Two-mode Dicke model of 2 + 2 qubits with a diamagnetic term

Qubits with Pauli matrices X, Y, Z form groups of N = 2 and 2, and Σₛ sums over group s. They couple to two untruncated modes through q = a + a†, q′ = b + b† and yₛ = ΣₛXᵢ/√Nₛ. In units of a's quantum,
H = a†a + 2.25b†b + 0.25Σ₁Zᵢ + 2Σ₂Zᵢ + 0.25q² + 0.25qy₁ + 0.5qy₂ + 0.6q′y₂.
Enclose the ground energy E over all spin sectors, and ⟨q²⟩.

Bounds and percentage ranges are rounded outwards (lower ends down, upper ends up), and product states' energies are rounded up. Gaps and percentage errors come from the printed numbers.

With |A|² = A†A, a†a = |a − a†|²/4 + q²/4 − 1/2, so the commuting coordinates x = (q, q′, y₁, y₂) have the potential xᵀKx/4, with K = [2, 0, 0.5, 1; 0, 2.25, 0, 1.2; 0.5, 0, 0, 0; 1, 1.2, 0, 0]. The qubits' splittings are Δ = 0.5, 4. If each group were an oscillator (Holstein–Primakoff), the squared frequencies would be the eigenvalues of diag(1, 2.25, 0.5, 4)(K + diag(0, 0, 0.5, 4)), so z⁴ − 23.3125z³ + 111.805625z² − 139.7384375z + 20.4525 = 0 and z ≈ 0.168, 1.70, 4.12, 17.3. The unrounded roots estimate E as (Σ√z − 7.75)/2 − 4.5 ≈ −4.4214. A product state with ⟨X⟩ = 0, 0, and each mode in its best Gaussian state, gives E ≤ −4.2928. Ritz's method on 4464 permutation-symmetric states about it gives E ≤ −4.4163, a gain of C ≈ 0.124.

From below, subtract |A|²/4 for one operator A on each mode and each qubit, as if the ground state were a Gaussian in x.
For a: A = (a − a†) + 1.347q − 0.042q′ + 0.281y₁ + 0.195y₂. Its commutator leaves (1.347 − 1)/2 = 0.1735.
For b: A = 1.5(b − b†) − 0.063q + 1.448q′ + 0.012y₁ + 0.299y₂. Its commutator leaves (2.172 − 2.25)/2 = −0.039.
For a qubit of group 1: A = −icY + 0.742(X − y₁/√2) + (0.193q + 0.006q′ + 0.685y₁ − 0.009y₂)/√2. Its own X has the weight 0.742 + (0.685 − 0.742)/2 = 0.7135, so c = 0.5/0.7135 ≈ 0.70077 makes the commutator supply 0.25Z. In the sum over the group, Σ(X − y/√N)² = N − y² and its cross terms cancel, so the group costs 2(c² + 0.742²)/4 ≤ 0.5209.
For a qubit of group 2: A = −icY + 2.036(X − y₂/√2) + (0.378q + 0.387q′ − 0.026y₁ + 2.004y₂)/√2. Its own X has the weight 2.036 + (2.004 − 2.036)/2 = 2.02, so c = 4/2.02 ≈ 1.9802, and the cost is 2(c² + 2.036²)/4 ≤ 4.0333.
Let W's rows be the linear forms in x that end each A. What is left of K is
K + diag(0, 0, 0.742², 2.036²) − WᵀW = [0.001489, 0.000354, −0.000128, 0.000397; 0.000354, 0.001727, 0.000378, −0.000256; −0.000128, 0.000378, 0.001558, −0.000114; 0.000397, −0.000256, −0.000114, 0.001773].
That is positive semidefinite, with the nonzero pivots 0.0015, 0.0016, 0.0014, 0.0016, so E ≥ 0.1735 − 0.039 − 0.5209 − 4.0333 = −4.4197.

With more digits, and with parts of W left out:
restriction | lower bound | gap/C | time
no x in the modes' A (adiabatic) | −6.126 | 14 | 10 ms
W diagonal | −5.724 | 11 | 10 ms
no q or q′ in the qubits' A | −4.625 | 1.7 | 20 ms
no y in the modes' A | −4.529 | 0.91 | 20 ms
no restriction | −4.4179 | 0.013 | 20 ms
The oscillator estimate is too low by 2.8% to 4.2% of C.

Re-optimized squares give H + 0.05q² ≥ −4.3784 and H − 0.05q² ≥ −4.4604. Subtracting E ≤ −4.4163 and dividing shows 0.758 ≤ ⟨q²⟩ ≤ 0.882 in the ground state, where a's vacuum has 1.

With one thing changed, and C taken afresh in each row:
change | product state's ⟨X⟩ | its energy | oscillator estimate | E | gap/C
mode–qubit couplings × 0.25 | 0, 0 | −4.2928932 | −4.3000239 | [−4.3000154, −4.3000110] | 6.2e-4
× 0.5 | 0, 0 | −4.292893 | −4.322011 | [−4.321860, −4.321789] | 0.0025
× 0.75 | 0, 0 | −4.29289 | −4.36091 | [−4.36003, −4.35962] | 0.0061
× 1.5 | 0.076, 0.03 | −4.292 | unstable | [−4.631, −4.613] | 0.056
× 2 | 0.922, 0.727 | −4.820 | unstable | [−5.247, −5.088] | 0.59
each N × 4 | 0, 0 | −17.79289 | −17.92145 | [−17.92050, −17.92002] | 0.0038
each N × 20 | 0, 0 | −89.79289 | −89.92145 | [−89.92126, −89.92115] | 8.6e-4